Is Seidl's plan optimal for five particles with a Lorentzian repulsion?

On a continuous line, the unit cells from x = 0 to 13 have constant densities ρ = A 0.1, B 0.15, C 0.15, D 0.2, E 0.2, F 0.25, G 0.3, H 0.35, J 0.45, K 0.55, L 0.7, M 0.9, P 0.7. Pairs at distance d repel with w = 16/(d² + 16). V is the least mean repulsion of any plan, a joint distribution of the 5 positions with density ρ.

Bounds on V are rounded outwards (lower ones down, upper ones up), and percentages come from the printed numbers. Numbers after “at least” are rounded down, and those after “within” up, as is the constant κ.

With ∫xρ = 43.7 and ∫x²ρ ≈ 435.867, the mean d² of a pair is at most (1/2)(435.867 − 1909.69/5) ≈ 26.96, which would need a fixed centre of mass. As w is falling and convex in d², V ≥ 3.724.

The running totals of ρ are 0.1, 0.25, 0.4, 0.6, 0.8, 1.05, 1.35, 1.7, 2.15, 2.7, 3.4, 4.3, 5. Seidl's plan puts particles where they reach t, t + 1, t + 2, t + 3 and t + 4, for t uniform in (0, 1), moving linearly through
t | positions | repulsion, at the unrounded positions
0 | 0, 5.8, 8.67, 10.43, 11.67 | 4.527
0.05 | 0.5, 6, 8.78, 10.5, 11.72 | 4.637
0.1 | 1, 6.17, 8.89, 10.57, 11.78 | 4.745
0.15 | 1.33, 6.33, 9, 10.64, 11.83 | 4.828
0.25 | 2, 6.67, 9.18, 10.79, 11.94 | 4.999
0.3 | 2.33, 6.83, 9.27, 10.86, 12 | 5.090
0.35 | 2.67, 7, 9.36, 10.93, 12.07 | 5.177
0.4 | 3, 7.14, 9.45, 11, 12.14 | 5.262
0.6 | 4, 7.71, 9.82, 11.22, 12.43 | 5.552
0.7 | 4.5, 8, 10, 11.33, 12.57 | 5.709
0.8 | 5, 8.22, 10.14, 11.44, 12.71 | 5.855
1 | 5.8, 8.67, 10.43, 11.67, 13 | 6.099
Integrating over t gives V ≤ 5.3811. The plan would be optimal if w were convex in d, but w is concave below d ≈ 2.31. The tangent at d = 4 stays under w down to 0, and using it on that stretch makes w convex and gives V ≥ 5.1756. The two differ because neighbours come within 1.15.

A plan on cell centres becomes a continuous one, with the same distances, when all particles slide together across their cells. This one gives V ≤ 5.403:
probability | cells | d | repulsion, rounded
0.05 | AFJMM | 5, 8, 11, 11, 3, 6, 6, 3, 3, 0 | 4.359
0.05 | AGKLP | 6, 9, 10, 12, 3, 4, 6, 1, 3, 2 | 4.539
0.05 | BGKLP | 5, 8, 9, 11, 3, 4, 6, 1, 3, 2 | 4.701
0.1 | BGKMM | 5, 8, 10, 10, 3, 5, 5, 2, 2, 0 | 4.887
0.1 | CGKMM | 4, 7, 9, 9, 3, 5, 5, 2, 2, 0 | 5.097
0.05 | CHKMM | 5, 7, 9, 9, 2, 4, 4, 2, 2, 0 | 5.366
0.1 | DHLLP | 4, 7, 7, 9, 3, 3, 5, 0, 2, 2 | 5.428
0.1 | DJJMP | 5, 5, 8, 9, 0, 3, 4, 3, 4, 1 | 5.367
0.2 | EHLLP | 3, 6, 6, 8, 3, 3, 5, 0, 2, 2 | 5.726
0.2 | FJKMP | 3, 4, 6, 7, 1, 3, 4, 2, 3, 1 | 6.156

For a lower bound, take any plan and round each coordinate up or down at random, independently and without bias, to a mesh of spacing h. That adds a variance of h²/6 on average, so if w″ ≤ κ the repulsion rises by at most κh²/6 for each pair, or 5κh²/3 in all. Here w″ peaks at d² = 16, and κ = 0.0313 suffices. Whatever the plan, each cell's weight goes equally to its ends, giving node occupations m. So for any potential u on the nodes, the rounded plan costs at least the mesh bound, Σmu + min(repulsion − Σu), minimized over all their configurations. For h = 1, with an optimal u rounded:
x = 0, 1, 2, 3, 4, 5, 6, 7, 8, 9, 10, 11, 12, 13: m = 0.05, 0.125, 0.15, 0.175, 0.2, 0.225, 0.275, 0.325, 0.4, 0.5, 0.625, 0.8, 0.8, 0.35; u = 0, 0.156, 0.356, 0.587, 0.87, 1.189, 1.588, 1.833, 2.081, 2.303, 2.385, 2.287, 2.026, 1.602
Rounded down, Σmu is 9.1352 and the minimum is −3.7961, with particles at 6, 6, 10, 11 and 13.

Finer meshes, with upper bounds from sliding plans across cells of side h (the best of which stands for V in gap/V), give
h | nodes | mesh bound | 5κh²/3, rounded up | V ≥ | V ≤ | gap/V | time
1 | 14 | 5.339 | 0.053 | 5.286 | 5.403 | 2.2% | 0.08 s
1/2 | 27 | 5.3610 | 0.0131 | 5.3479 | 5.3775 | 0.55% | 0.3 s
1/4 | 53 | 5.3667 | 0.0033 | 5.3634 | 5.3707 | 0.14% | 4 s

In the finest mesh plan, particles can coincide, and the centre of mass has variance 0.37, against 0.55 in Seidl's. A particle's mean distance to its nearest neighbour, by its cell, is (uncertified)
cell | A | B | C | D | E | F | G | H | J | K | L | M | P
Seidl's plan | 5.49 | 4.92 | 4.41 | 3.93 | 3.48 | 3.00 | 2.58 | 2.18 | 1.82 | 1.51 | 1.22 | 1.21 | 1.22
mesh plan | 5.50 | 4.92 | 4.42 | 3.92 | 3.69 | 2.88 | 2.79 | 2.46 | 1.26 | 1.62 | 0.62 | 0.51 | 1.55

The best of these bounds are 5.3634 ≤ V ≤ 5.3707, so Seidl's plan is too high by at least 0.19%. Changing the range in w = s/(d² + s), and taking the better of the mesh h = 1/4 and the bounds from Seidl's plan:
s | V ≥ | V ≤ | Seidl's plan | which is
1 | 1.2510 | 1.2511 | 1.2511 | optimal, as the tangent at d = 1 leaves w unchanged at all its distances
6.25 | 3.6992 | 3.7114 | 3.7114 | within 0.33%, but not proved optimal
42.25 | 7.0374 | 7.0414 | 7.0713 | too high by at least 0.42%
144 | 8.6522 | 8.6542 | 8.6898 | too high by at least 0.41%